A band-filling lower bound for the Kondo lattice model on the hexagonal close-packed lattice at n = 1/3

Spin-½ electrons move on an infinite three-dimensional lattice with sites A and B in each cell. Each site i also has a localized spin ½, labelled i′. Each cell's bonds, with the far end's cell offset in brackets, are of two types:
  α: A–B, B–A(1,0,0), B–A(0,1,0), B–A(0,0,1), B–A(1,0,1), B–A(0,1,1)
  β: A–A(1,0,0), B–B(1,0,0), A–A(0,1,0), B–B(0,1,0), A–A(1,−1,0), B–B(1,−1,0)
Each site has twelve bonds.

  H = −Σ_bonds t T_ij + Σ_sites J_K S_i·S_i′,

with T_ij = Σ_σ (c†_iσ c_jσ + h.c.), n_i = n_i↑ + n_i↓ and S_i the spin at i. Here t = 1 and J_K = 3. There are n = 1/3 electrons per site, or 2/3 per cell, and e is the ground-state energy per site. How well does Pauli's principle for composite fermions bound e?

Bounds are rounded outwards (lower ones down, upper ones up). Gaps and percentages come from the printed numbers.

All sites are equivalent, so a ground state averaged over lattice symmetries and spin rotations has ⟨n_iσ⟩ = 1/6. Let F_i = (S_i′·σ)c_i, with σ the Pauli matrices, and y = S_i·S_i′. Summed over spin, c†F = 2y and F†F = (3/4)n_i − 2y. The mean anticommutators are 1 for c and 3/4 − 2⟨y⟩ for F, with no cross term, and ⟨y⟩ ≥ −1/4 makes the latter at most 5/4. For any μ and λ, H − (μ − 3λ/4)N is a quadratic form in (c, F), and each level ε of the hopping matrix gives it the block [[ε − μ, 0.75 + λ/2], [0.75 + λ/2, λ]]. Since 0 ≤ A†A ≤ {A, A†} for any sum A of these operators, the matching block of occupations lies between 0 and diag(1, 5/4). Its least energy f is the sum of the negative eigenvalues of that diagonal matrix times the form's block. They solve E² − τE + D = 0, with τ the product's trace and D its determinant. With both spins,
  e ≥ (1/3)μ − 0.25λ + 2 avg f(ε),
where avg is the mean over the levels.

At wave vector k the levels solve ε² + (4 cos k₁ + 4 cos k₂ + 4 cos(k₁ − k₂))ε − 6 cos k₃ + 2 cos 2k₁ + 4 cos(k₁ + k₂) − 2 cos(k₁ + k₃) − 2 cos(k₁ − k₃) + 2 cos 2k₂ − 2 cos(k₂ + k₃) − 2 cos(k₂ − k₃) + 4 cos(2k₁ − k₂) − 2 cos(k₁ − k₂ + k₃) − 2 cos(k₁ − k₂ − k₃) + 4 cos(k₁ − 2k₂) + 2 cos(2k₁ − 2k₂) = 0. Let w sum the products of t over the walks of j steps from A to each site. By j:
    1: 1 on B(−1,0,−1), A(−1,0,0), B(−1,0,0), A(−1,1,0), B(0,−1,−1), A(0,−1,0), B(0,−1,0), B(0,0,−1), B, A(0,1,0), A(1,−1,0), A(1,0,0). Σw² = 12.
    2: 12 on A; 4 on 18 sites; 3 on A(0,0,−1), A(0,0,1); 2 on 18 sites; 1 on 18 sites. Σw² = 540.
    3: 48 on A; 45 on 12 sites; 24 on 6 sites; 18 on 20 sites; 15 on 12 sites; 12 on 6 sites; 9 on 12 sites; 6 on 18 sites; 5 on 6 sites; 3 on 36 sites; 2 on 6 sites; 1 on 18 sites. Σw² = 42240.
    4: 540 on A; 360 on 12 sites; 288 on 6 sites; 240 on A(0,0,−1), A(0,0,1); 204 on 18 sites; 158 on 12 sites; 148 on 6 sites; 96 on 12 sites; 80 on 12 sites; 72 on 6 sites; 64 on 6 sites; 58 on 12 sites; 52 on 24 sites; 48 on 6 sites; 32 on 12 sites; 24 on 12 sites; 18 on 24 sites; 16 on 12 sites; 15 on A(0,0,−2), A(0,0,2); 12 on 24 sites; 8 on 18 sites; 6 on 18 sites; 4 on 36 sites; 2 on 12 sites; 1 on 18 sites. Σw² = 4038300.
The moment M_j = avg ε^j is (−1)^j w at the start, and M_2j = Σw². These and longer walks give M_1 = 0, M_2 = 12, M_3 = −48, M_4 = 540, M_5 = −4320, M_6 = 42240, M_7 = −403200 and M_8 = 4038300.

A site's |t| add up to 12, so x = ε/12 lies in [−1, 1], and any polynomial p(x) ≤ f there gives a bound. It suffices that p ≤ 0, p ≤ τ and p² − τp + D ≥ 0, which exact root isolation confirms. The mean of x^j is M_j/12^j.
  μ = −3.4, λ = 0.1: τ = ε + 3.525, D = 0.125ε − 0.375, p = −7.072x² + 2.14x − 0.195, and −139/120 + 2(−0.195 − 7.072 × 1/12) gives e ≥ −2.7270.
  μ = −4.9, λ = 0.1: τ = ε + 5.025, D = 0.125ε − 0.1875, p = −2.825x⁴ + 4.49x³ − 2.47x² + 0.545x − 0.043, and −199/120 + 2(−0.043 − 2.47 × 1/12 + 4.49 × (−1/36) − 2.825 × 5/192) gives e ≥ −2.5526.
  μ = −3.8, λ = 0.2: τ = ε + 4.05, D = 0.25ε + 0.046875, p = −21.61x⁶ − 37.995x⁵ − 5.115x⁴ + 15.502x³ − 3.901x² + 0.279x − 0.007, and −79/60 + 2(−0.007 − 3.901 × 1/12 + 15.502 × (−1/36) − 5.115 × 5/192 − 37.995 × (−5/288) − 21.61 × 55/3888) gives e ≥ −2.4006.
For the last, with each entry rounded from its exact value:
ε | τ | D | roots | f | p
−12 | −7.950 | −2.953 | −8.306, 0.356 | −8.306 | −8.419
−9 | −4.950 | −2.203 | −5.361, 0.411 | −5.361 | −5.399
−6 | −1.950 | −1.453 | −2.525, 0.575 | −2.525 | −2.530
−3 | 1.050 | −0.703 | −0.464, 1.514 | −0.464 | −0.551
0 | 4.050 | 0.047 | 0.012, 4.038 | 0 | −0.007
3 | 7.050 | 0.797 | 0.115, 6.935 | 0 | −0.001
6 | 10.050 | 1.547 | 0.156, 9.894 | 0 | −0.750
9 | 13.050 | 2.297 | 0.178, 12.872 | 0 | −9.933
12 | 16.050 | 3.047 | 0.192, 15.858 | 0 | −52.847

Upper bounds come from trial states. Uncorrelated sites, filled at random so as to minimize just the on-site terms, have energy −0.75. A Fermi sea among frozen local spins (hardly any net spin) gives e ≤ −2.1396. Separate rods holding 1/3 of the bonds, in matrix-product states of bond dimension 50, give e ≤ −1.4451. A gap is the distance from a lower bound to −2.1396, relative to the energy −0.75 + 2.1396 = 1.3896 gained over the uncorrelated sites.

Higher degrees use longer walks:
highest degree allowed | μ | λ | lower bound | gap | seconds
2 | −3.4 | 0.1 | −2.7270 | 42% | 0.2
4 | −4.9 | 0.1 | −2.5526 | 30% | 0.2
6 | −3.8 | 0.2 | −2.4006 | 19% | 0.2
8 | −3.98 | 0.21 | −2.3918 | 18% | 0.2
12 | −3.93 | 0.2 | −2.3797 | 17% | 0.5
16 | −3.95 | 0.17 | −2.3730 | 17% | 0.5
24 | −3.91 | 0.18 | −2.3709 | 17% | 1

Bounding the two parts of H separately gives −2.1323 for the free band (at degree 24) and −0.75 for the on-site term, or −2.8823 together, a gap of 53%. The table's last row closes 69% of that. With λ = 0, which leaves out the identity for F†F, degree 24 gives −2.5198 in place of −2.3709.

Anderson's bound instead spreads one cell of H − μN over equivalent terms of an operator h on the sites A000 B000 A010 A100, numbered from 1, and takes its lowest level over all particle numbers. Sites are named by position, so B100 is site B of cell (1,0,0). The best weights, at μ = −10.99, round to
  h = −6(T_12 + T_23 + T_24)/3 − 6(T_13 + T_14 + T_34)/3 + 4.5(S_1·S_1′ + S_3·S_3′ + S_4·S_4′)/3 + 1.5 S_2·S_2′ + 16.49(n_1 + n_3 + n_4)/3 + 5.49 n_2.
With 0, 1, 2, … electrons the lowest levels are about 0.00, −1.130, −1.132, 5.20, 11.52, 18.68, 26.72, 35.34, 43.96. The proved minimum gives e ≥ [−1.1318 − 10.99 × 2/3]/2 ≥ −4.2293. A separate certificate, not shown, has less rounded coefficients, and its own minimum over all particle numbers gives −4.2287.
Below, J_K varies, and new upper bounds are from mean-field states or uncorrelated sites.
J_K | separate parts | degree 24 | cluster | upper bound
0.75 | −2.3198 | −2.1494 | −4.0494 | −2.1123
1.5 | −2.5073 | −2.1981 | −4.1039 | −2.1178
3 | −2.8823 | −2.3709 | −4.2287 | −2.1396
6 | −3.6323 | −2.8813 | −4.5464 | −2.2232
12 | −5.1323 | −4.1813 | −5.4632 | −3.0000
The cluster never beats the degree-24 bound here.

Result: −2.3709 ≤ e ≤ −2.1396, a gap of 17%. The lower bound comes from band filling at degree 24, by a separate certificate that is not shown.